How densely can fermions fill a Landau level with some angular momenta forbidden?

Fermions with two flavours occupy one Landau level of the infinite plane, with magnetic length 1, and m is a pair's relative angular momentum. We bound the greatest filling ν, in particles per flux quantum, at which (a) no pair has m = 1 or 3; (b) no pair has m = 1, 3 or 5; (c) no pair has m = 1, 3, 4 or 5.

Ceilings on ν are rounded up, and ratios come from the printed numbers.

The guiding centres Rⱼ have a structure factor s = ⟨|Σⱼ exp(ik·Rⱼ)|²⟩/N ≥ 0, averaged over angles and without the mean density's peak. Write x = k² and [f] = ∫s f exp(−x/2) dx. A particle has on average aₘ = 2ν − 2(−1)ᵐ + [Lₘ] ≥ 0 partners of relative angular momentum m, with Laguerre's Lₘ(x). Swapping a pair's flavours gives −(−1)ᵐ, so the SU(2) generators' structure factor, also nonnegative, has moments [Lₘ]′ = 3 − (3/2)aₘ for even m and −3 + (1/2)aₘ for odd m. A nonnegative function has a nonnegative moment, and adding amplitudes until only ν is left caps ν. Interval arithmetic proves each inequality for all x ≥ 0.

(a) a₁ = a₃ = 0. Halperin's state, with powers 5 (like) and 4 (unlike), reaches ν = 2/9.
W = 0.459L₀ + 0.249L₁ + 0.1665L₂ + 0.0825L₃ + 0.042L₄ − 0.001L₅ = 0.998 − 0.9925x + 0.656x²/2 − 0.2405x³/6 + 0.037x⁴/24 + 0.001x⁵/120 ≥ 0
Y = 0.306L₀ + 0.166L₁ + 0.111L₂ + 0.055L₃ + 0.028L₄ = 0.666 − 0.665x + 0.444x²/2 − 0.167x³/6 + 0.028x⁴/24 ≥ 0

x | 0.5 | 1 | 2.5 | 4 | 7 | 9.5 | 15
W | 0.579 | 0.295 | 0.001 | 0.114 | 0.216 | 0.007 | 9.004
Y | 0.386 | 0.196 | 0.002 | 0.075 | 0.143 | 0.023 | 5.766

So 0 ≤ [W] + [Y]′ + 0.001a₅ = 1.346 − 1.996ν, and ν ≤ 0.6744.

(b) a₁ = a₃ = a₅ = 0. Halperin's state, with powers 7 (like) and 6 (unlike), reaches ν = 2/13.
W = 0.3645L₀ + 0.2255L₁ + 0.1695L₂ + 0.108L₃ + 0.075L₄ + 0.0385L₅ + 0.0195L₆ − 0.0005L₇ = 1 − 1.4945x + 1.6105x²/2 − 1.1655x³/6 + 0.5425x⁴/24 − 0.145x⁵/120 + 0.016x⁶/720 + 0.0005x⁷/5040 ≥ 0
Y = 0.243L₀ + 0.149L₁ + 0.113L₂ + 0.072L₃ + 0.05L₄ + 0.025L₅ + 0.013L₆ − 0.001L₇ = 0.664 − 0.987x + 1.053x²/2 − 0.747x³/6 + 0.335x⁴/24 − 0.082x⁵/120 + 0.006x⁶/720 + 0.001x⁷/5040 ≥ 0

x | 0.5 | 1 | 1.9 | 4 | 6.6 | 10 | 15.5
W | 0.431 | 0.138 | 0.001 | 0.116 | 0.016 | 0.753 | 1.084
Y | 0.287 | 0.092 | 0.001 | 0.083 | 0.016 | 0.511 | 0.767

So 0 ≤ [W] + [Y]′ + 0.001a₇ = 1.036 − 2ν, and ν ≤ 0.5180.

(c) a₁ = a₃ = a₄ = a₅ = 0. Halperin's state, with powers 7 (like) and 6 (unlike), reaches ν = 2/13.
W = 0.363L₀ + 0.224L₁ + 0.1695L₂ + 0.1105L₃ + 0.0755L₄ + 0.038L₅ + 0.021L₆ − 0.0005L₇ = 1.001 − 1.509x + 1.6385x²/2 − 1.195x³/6 + 0.563x⁴/24 − 0.1535x⁵/120 + 0.0175x⁶/720 + 0.0005x⁷/5040 ≥ 0
Y = 0.242L₀ + 0.15L₁ + 0.113L₂ + 0.069L₃ + 0.049L₄ + 0.026L₅ + 0.014L₆ − 0.001L₇ = 0.662 − 0.986x + 1.063x²/2 − 0.77x³/6 + 0.354x⁴/24 − 0.089x⁵/120 + 0.007x⁶/720 + 0.001x⁷/5040 ≥ 0

x | 0.5 | 1 | 1.8 | 1.9 | 4 | 6.4 | 6.7 | 10
W | 0.428 | 0.134 | 0.001 | 0.0005 | 0.123 | 0.025 | 0.024 | 0.634
Y | 0.287 | 0.093 | 0.002 | 0.001 | 0.068 | 0.018 | 0.026 | 0.658

So 0 ≤ [W] + [Y]′ + 0.001a₇ = 1.036 − 2.002ν, and ν ≤ 0.5175.

Optimized ceilings on ν follow, first from the pair constraints up to a given m, and last with one group of them left out.

Constraints | (a) | (b) | (c) | Time
m ≤ 3 | 1.0001 | – | – | 0.03 s
m ≤ 5 | 0.6667 | 0.6667 | 0.6632 | 0.06 s
m ≤ 7 | 0.6444 | 0.5001 | 0.4998 | 0.07 s
m ≤ 11 | 0.6240 | 0.4752 | 0.4752 | 0.1 s
m ≤ 15 | 0.6208 | 0.4667 | 0.4667 | 0.2 s
m ≤ 19 | 0.6207 | 0.4654 | 0.4654 | 0.3 s
m ≤ 18 without aₘ ≥ 0 | 0.6360 | 0.4816 | 0.4790 | –

So the greatest filling lies (a) between 2/9 and 0.6207, a ratio of 2.79; (b) between 2/13 and 0.4654, a ratio of 3.03; (c) between 2/13 and 0.4654, a ratio of 3.03. With pair constraints alone, the relaxations' optima begin with these uncertified amplitudes, where 0 means under 0.0005:

m | 0 | 1 | 2 | 3 | 4 | 5 | 6 | 7 | 8 | 9
(a) aₘ | 1.28 | 0 | 0 | 0 | 0.44 | 6.89 | 1.63 | 2.26 | 0 | 0
(b) aₘ | 1.19 | 0 | 0 | 0 | 0 | 0 | 0.90 | 7.41 | 1.31 | 1.35
(c) aₘ | 1.19 | 0 | 0 | 0 | 0 | 0 | 0.90 | 7.41 | 1.31 | 1.35